Free energy of the spin-½ Ising ferromagnet in a tilted field on the dice lattice with two types of bond at T = 4

The infinite dice lattice has sites A, B and C in each cell (x,y). With a bare letter meaning cell 0, the bonds of type 1 are the translates of A–B, A–B(−1,0) and A–B(0,−1); those of type 2 are the translates of B–C, B–C(−1,0) and B–C(0,−1). Each site has Pauli matrices X, Y, Z, and H is the sum of −ZᵢZⱼ over bonds of type 1, −2 ZᵢZⱼ over bonds of type 2 and −2 Xᵢ − Zᵢ over sites. Bound f = −T ln tr e^(−H/T) per site.

Bounds are rounded outwards (lower ones down, upper ones up). Gaps and their scale Δ come from the printed numbers, and Δ is rounded up.

Cover the lattice with copies of a tile of N sites. The product of their Gibbs states gives Nf ≤ −T ln tr e^(−H_tile/T) + ⟨cut bonds⟩ (Gibbs–Bogoliubov). For a lower bound, put bonds related by H's symmetries in one class, and divide each coupling in the tile by the share of its class that the tiles keep. H is then the mean of that tiling's symmetric images, and as f is concave in H, Nf is at least the scaled tile's free energy.

The tile 1 = A, 2 = B, 3 = C has these levels.
−8.056, −3.637, −2.562, −0.397, 0.810, 2.361, 4.516, 6.966
With them unrounded, the trace is e^(2.01) + e^(0.91) + e^(0.64) + e^(0.10) + e^(−0.20) + … ≈ 14.847, and the cut bonds add −0.7085, so f ≤ −3.8332. Scaling 1–2, 2–3 by 3 makes the trace e^(3.246) + e^(1.88) + e^(1.05) + e^(0.54) + e^(−0.60) + … ≈ 37.8828, so f ≥ −4.8460.

These are the bounds from the tiles found to keep the most squared coupling, with times that leave out that search.
N | bonds kept | f ≥ | f ≤ | time
3 | 2 of 6 | −4.8460 | −3.8332 | 0.02 s
6 | 6 of 12 | −4.6765 | −4.0422 | 0.02 s
9 | 11 of 18 | −4.6160 | −4.2341 | 0.4 s

Now order the sites by y, then x, then letter. Give each a shield, a few earlier sites, and let h be its bonds to earlier sites plus its field. By strong subadditivity, f is at least the mean over sites of ⟨h⟩ − T[S(site and shield) − S(shield)]. Each term alone is at least −T ln λmax(R), where R is e^(−h/T) traced over the site.
A has the earlier neighbours B(−1,0), B(0,−1), and R has eigenvalues 2.321 (×3), 2.869. Its shield then grows by C(−1,0), C(0,−1).
B has the earlier neighbours A, C(−1,0), C(0,−1), and R has eigenvalues 2.255 (×2), 2.521 (×3), 3.386 (×2), 5.066. Its shield then grows by C(1,−1).
C has the earlier neighbour B, and R has eigenvalues 2.321, 2.869. Its shield then grows by C(1,−1), C(2,−1), C(−1,0).
So −(4/3) ln(2.869 × 5.066 × 2.869) gives f ≥ −4.98. The Markov entropy decomposition instead minimizes that mean over density matrices that agree wherever their images under H's symmetries overlap, with shields grown to k sites. Its gap to the best tiling's f ≤ −4.2341 is given relative to Δ = 1.77, the most that the best lower bound lets f lie below −T ln 2.
k | unknown averages | f ≥ | gap/Δ | time
1 | 101 | −4.5903 | 20% | 0.1 s
2 | 120 | −4.5647 | 19% | 0.1 s
3 | 282 | −4.5450 | 18% | 0.3 s
4 | 1057 | −4.5387 | 17% | 6 s

These are some uncertified averages in the density matrices that attain those bounds.
average | k = 1 | k = 2 | k = 4
⟨ZZ⟩ on A, B | 0.650 | 0.660 | 0.653
⟨ZZ⟩ on B, C | 0.775 | 0.786 | 0.817
⟨X⟩ on A | 0.370 | 0.369 | 0.369
⟨Z⟩ on A | 0.622 | 0.643 | 0.677
⟨X⟩ on B | 0.242 | 0.233 | 0.234
⟨Z⟩ on B | 0.803 | 0.844 | 0.904
⟨X⟩ on C | 0.275 | 0.282 | 0.279
⟨Z⟩ on C | 0.766 | 0.816 | 0.865
⟨ZZ⟩ on B(−1,0), B(0,−1) | 0.941 | 0.945 | 0.939

With translations as the only lattice symmetry, k = 2 gives −4.5755. For comparison, the high-temperature series −T ln 2 − 5T⁻¹ − 3T⁻² − (59/6)T⁻³ is no bound. It is set beside the bounds on f here.
T | k = 2 ≥ | tiles ≤ | series
16 | −11.484 | −11.361 | −11.417
8 | −6.378 | −6.135 | −6.236
4 | −4.565 | −4.234 | −4.364
2 | −4.331 | −4.200 | −5.865
1 | −4.322 | −4.232 | −18.526